Ground-state bootstrap of two coupled Kerr oscillators and one linear mode

Bosonic modes a, b and c have, with no cut-off on the number of quanta,
  H = a†²a² − 2a†a + b†²b² − 2b†b + c†c − 0.25(a†b† + ab) − 0.25(a†c† + ac).
Bound its lowest eigenvalue E₀ on both sides.

Bounds, including derived ones, are rounded outwards (lower ones down, upper ones up). Widths, growth factors and percentages come from the printed numbers, and keep two significant digits.

H conserves a†a − b†b − c†c. Means are taken in a ground state, averaged over all phase rotations that fix H and complex conjugation, so they are real. The equations of motion are
  [a, H] = 2a†a² − 2a − 0.25b† − 0.25c†
  [b, H] = 2b†b² − 0.25a† − 2b
  [c, H] = −0.25a† + c
Stationarity, ⟨[O, H]⟩ = 0, gives
  O = ab: 2⟨a†a²b⟩ + 2⟨b†ab²⟩ − 0.25⟨a†a⟩ − 4⟨ab⟩ − 0.25⟨b†b⟩ − 0.25⟨c†b⟩ − 0.25 = 0
  O = ac: 2⟨a†a²c⟩ − 0.25⟨a†a⟩ − ⟨ac⟩ − 0.25⟨c†b⟩ − 0.25⟨c†c⟩ − 0.25 = 0
No operator lowers the ground energy, so ⟨O†[H, O]⟩ ≥ 0:
  O = a: −2⟨a†²a²⟩ + 2⟨a†a⟩ + 0.25⟨ab⟩ + 0.25⟨ac⟩ ≥ 0
  O = a†: 2⟨a†²a²⟩ + 2⟨a†a⟩ − 0.25⟨ab⟩ − 0.25⟨ac⟩ − 2 ≥ 0
  O = b: −2⟨b†²b²⟩ + 0.25⟨ab⟩ + 2⟨b†b⟩ ≥ 0
  O = b†: 2⟨b†²b²⟩ − 0.25⟨ab⟩ + 2⟨b†b⟩ − 2 ≥ 0
  O = a†a: 0.25⟨ab⟩ + 0.25⟨ac⟩ ≥ 0
  O = a†b: 2⟨a†²b†a²b⟩ − 2⟨a†b†²ab²⟩ + 0.25⟨a†a²b⟩ + 4⟨a†b†ab⟩ − 0.25⟨b†ab²⟩ − 0.25⟨b†abc⟩ − 2⟨b†²b²⟩ + 0.5⟨ab⟩ ≥ 0

A product of two consecutive integers is nonnegative, so it may be subtracted:
  H − 0.44(a†a − 1)(a†a − 2) − 0.0028(a†a − 2)(a†a − 3) − 0.58(b†b − 1)(b†b − 2) − 0.0027(b†b − 2)(b†b − 3) − 0.0012(a†a + b†b − 2)(a†a + b†b − 3) − 0.0027(a†a + b†b − 3)(a†a + b†b − 4) − 0.00091(a†a + b†b − 4)(a†a + b†b − 5) = 0.55239a†²a² − 0.00962a†b†ab + 0.41249b†²b² − 1.08052a†a − 0.25(a†b† + ab) − 0.25(a†c† + ac) − 0.80092b†b + c†c − 2.1308
This equals −4.96 + Σ v†Gv, where the positive pivots of G's Gaussian elimination show that it is a sum of squares:
  v = (ab, b†b, a†a, a†b†, 1), G = [0.061, 0.051, 0.072, 0, −0.3; 0.051, 0.41249, −0.04781, −0.051, −0.619205; 0.072, −0.04781, 0.55239, −0.072, −0.860455; 0, −0.051, −0.072, 0.025, 0.173; −0.3, −0.619205, −0.860455, 0.173, 2.7412], pivots ≈ 0.061, 0.37, 0.44, 6.4×10⁻⁴, 0.034
    v†Gv = 0.55239a†²a² − 0.00962a†b†ab + 0.41249b†²b² − 1.14352a†a − 0.25(a†b† + ab) − 0.80092b†b + 2.7662
  v = (c, a†), G = [1, −0.25; −0.25, 0.063], pivots ≈ 1.0, 5.0×10⁻⁴
    v†Gv = 0.063a†a − 0.25(a†c† + ac) + c†c + 0.063
So E₀ ≥ −4.96. With squares only, the optimum has ⟨(b†b − 1)(b†b − 2)⟩ = −0.14, which no whole number of quanta allows. Imposing the sign of such products, near the mean numbers that diagonalization gives for the Kerr modes and their total, closes 28% of its distance from the best upper bound found below.

By themselves, squares O†O with O above weight 2 add nothing, since their leading terms can't cancel. They count in the rows that impose both ⟨O†O⟩ ≥ 0 and ⟨O†[H, O]⟩ ≥ 0, which do not use the products. The weights are 1 for a and b and 2 for c. The table has the least and greatest ⟨H⟩ that the constraints allow, for all O up to a weight, from exactly checked semidefinite duals. The width between them is relative to 2.06, the best upper bound's gain over the best coherent state, whose energy is about −2.602.

constraints | free moments | lower | upper | width | seconds
squares only | 12 | −4.976 | none | — | 0.05
squares and such products | 12 | −4.887 | none | — | 0.1
both, weight 2 | 18 | −4.95 | −1.36 | 1.7 | 0.1
both, weight 3 | 45 | −4.90 | −4.17 | 0.35 | 1
both, weight 4 | 88 | −4.66305 | −4.46 | 0.099 | 2
both, weight 5 | 153 | −4.66280002 | −4.662789 | 5.3×10⁻⁶ | 42

A trial state with 18 oscillator states a mode gives E₀ ≤ −4.66280001. With constraints left out at weight 4, each bound's distance from the opposite end of the best interval, [−4.66280002, −4.66280001], grows by the factor in brackets:

restriction | lower | upper
O above weight 2 only annihilates | −4.95 (×1100) | −1.36 (×16)
O above weight 2 has at most one creation operator | −4.78 (×470) | −3.61 (×5.2)
no O above weight 2 mixes modes | −4.744 (×320) | −3.86 (×4.0)
⟨O†O⟩ only to weight 3 | −4.78 (×470) | −4.40 (×1.3)

With ⟨H⟩ at most the trial state's energy, the constraints bound other means, beside uncertified values.

mean of | certified at weight 4 | an optimum with squares only
a†a | [1.5981, 1.6018] | 1.59
b†b | [1.532, 1.554] | 1.58
c†c | [0.05791, 0.05881] | 0.16
a†²a² | [1.2610, 1.2687] | 1.04
a†b† + ab | [2.5529, 2.5579] | 2.10
a†b†ab | [2.715, 2.751] | 2.62

The best coherent state, rounded to a = 1.1, b = 1.1 and c = 0.3, gives E₀ ≤ −2.591. On the Fock states |1, 1, 0⟩, |2, 1, 1⟩, |2, 2, 0⟩, |3, 2, 1⟩, |3, 3, 0⟩,
  H = [−4, −0.25√2, −0.5, 0, 0; −0.25√2, −3, 0, −0.25√6, 0; −0.5, 0, −4, −0.25√3, −0.75; 0, −0.25√6, −0.25√3, −1, 0; 0, 0, −0.75, 0, 0],
and the vector (0.91, 0.26, 1, 0.16, 0.16) gives E₀ ≤ −4.647. The ratio ⟨a†²a²⟩/⟨a†a⟩² is in [0.4914, 0.4968], so the number distribution is narrower than Poisson's. The covariance of a†a and b†b is positive, in [0.225, 0.303].